Boundary terms in a cluster bound for the Kondo lattice model on the chain at n = 1

Spin-½ electrons move on an infinite one-dimensional lattice. Each site i also has a localized spin ½, labelled i′. The bonds are j–(j+1). Each site has two bonds.

  H = −Σ_bonds t T_ij + Σ_sites J_K S_i·S_i′,

with T_ij = Σ_σ (c†_iσ c_jσ + h.c.) and S_i the spin at i. Here t = 1 and J_K = 0.5. There is n = 1 electron per site, and e is the ground-state energy per site.

Take 4 consecutive sites, numbered 1 to 4. Which equalities between the means of equivalent operators raise its lower bound on e most, starting from equal weights?

Bounds are rounded outwards (lower ones down, upper ones up). Gaps and percentages come from the printed numbers.

Averaging a ground state over the lattice's symmetries keeps its energy and gives equivalent terms equal means. So if a cluster operator h has the same total coefficient, for each type of term, as one cell of H, then e = ⟨h⟩, which is at least the lowest level λ of h over all sectors of particle number and Sᶻ. Particle–hole symmetry makes a chemical potential unnecessary. A cluster's means refer to the lowest state of h, or to a mixture if there are several. The cluster has the bonds 12 23 34. Equal weights give
  h = −(1/3)(T_12 + T_23 + T_34) + 0.125(S_1·S_1′ + S_2·S_2′ + S_3·S_3′ + S_4·S_4′),
and e ≥ −1.5112. The largest sector has 346 states. Some of the means that should agree are (uncertified)
  S_1·S_1′ −0.107, S_2·S_2′ −0.074;
  T_12 1.750, T_23 0.898.

Upper bounds come from trial states. Uncorrelated sites, filled at random so as to minimize just the on-site terms, have energy −0.375. A Fermi sea among frozen local spins (hardly any net spin) gives e ≤ −1.2848. Matrix-product states of bond dimension 16, 40 and 100 give e ≤ −1.2954, −1.2986 and −1.2994. A gap is the distance from a lower bound to −1.2994, relative to the energy −0.375 + 1.2994 = 0.9244 gained over the uncorrelated sites.

If operators F and G are equivalent in the lattice, a multiple of F − G may be added to h, and the best one forces ⟨F⟩ = ⟨G⟩. Below, operators are averaged over the permutations generated by (1 4)(2 3). We write q_i = n_i − 1, P_ij = c†_i↑ c†_i↓ c_j↓ c_j↑ + h.c. and Y_ij = Σ_σ (c†_iσ c_jσ + h.c.)(n_i,−σ − n_j,−σ)². For the five types of operator whose means disagree most, among simple ones on up to three orbitals, imposing just the most violated relation gives
  Y_12 − Y_23, with mean 1.030: e ≥ −1.4489;
  T_12 − T_23, with mean 0.852: e ≥ −1.4511;
  S_2′·S_3′ − S_1′·S_2′, with mean 0.431: e ≥ −1.5104;
  q_2² T_34 − q_1² T_23, with mean 0.431: e ≥ −1.4727;
  P_12 − P_23, with mean 0.283: e ≥ −1.4629.
Each step below makes such trials and keeps the best, reoptimizing all coefficients.
step | F | G | ⟨F⟩, ⟨G⟩ before | both after | lower bound | its rise as a share of the starting gap
1 | Y_12 | Y_23 | 1.575, 0.545 | 1.042 | −1.4489 | 29%
2 | S_2·S_2′ | S_1·S_1′ | −0.057, −0.239 | −0.075 | −1.4325 | 7.7%
3 | S_1′·S_3 | S_1·S_3′ | −0.028, −0.059 | −0.034 | −1.4320 | 0.2%
4 | T_12 | T_23 | 1.401, 1.385 | 1.395 | −1.4307 | 0.6%
5 | S_1′·S_2′ | S_2′·S_3′ | −0.490, −0.493 | −0.491 | −1.4307 | 0%

At step 2 the largest mismatch, 0.352 between S_1′·S_2′ and S_2′·S_3′, would have gained 0.0009, against 0.0164 for the one kept. Steps 1, 3 and 5 bring in operators that h did not contain. Rounded to three decimals, which removes step 5, the final certificate adds to h
  0.002(Y_12 − Y_23) + 0.197(S_2·S_2′ − S_1·S_1′) + 0.058(S_1′·S_3 − S_1·S_3′) + 0.164(T_12 − T_23).
With 0, 1, 2, … electrons the lowest levels are about 0.00, −0.71, −1.23, −1.34, −1.431, −1.34, −1.23, −0.71, 0.00. The proved minimum gives e ≥ −1.4307.

Optimizing the weights of H's terms imposes 2 relations and gives −1.4320. Whole families (on any orbitals, primed or not), with X_ij = Σ_σ (c†_iσ c_jσ + h.c.)(n_i,−σ − ½) and S_ij = ½ c†_i σ c_j + h.c. (σ being the Pauli matrices), add to that:
family | more relations | lower bound | share of that gap closed
+ S_i·S_j | 5 | −1.4307 | 1.0%
+ q_k² S_i·S_j | 14 | −1.4308 | 0.9%
+ Y_ij | 1 | −1.4319 | 0.1%
+ the families on up to two orbitals together | 11 | −1.4307 | 1.0%
+ the families on up to three orbitals together | 27 | −1.4307 | 1.0%
The single families' largest mismatches at the optimized weights are S_1′·S_2′ −0.381 against S_2′·S_3′ −0.576; q_1² S_1′·S_2′ −0.186 against q_2² S_2′·S_3′ −0.285; Y_12 1.057 against Y_23 1.051.
The families q_i², q_k² T_ij, q_i² q_j², S_k·S_ij, q_i q_j, P_ij and X_ij, with seven relations in all, gain next to nothing alone and have no row. The last row took 0.2 s from a warm start, and the five chosen relations reach 100% of its gain over their starting point.

The gap 0.1313 of the best bound splits among the terms of H by the difference of their uncertified means:
term | coefficient per site | mean in the bound | in the best trial state | part of the gap
S_i·S_i′ | 0.5 | −0.072 | −0.113 | −0.021
T_ij | −1 | 1.395 | 1.243 | 0.152

Result: −1.4307 ≤ e ≤ −1.2994, a gap of 14%. The lower bound comes from step 5, as worked above. The best mean-field energy found, −1.2848, is too high by 0.0146 to 0.1459.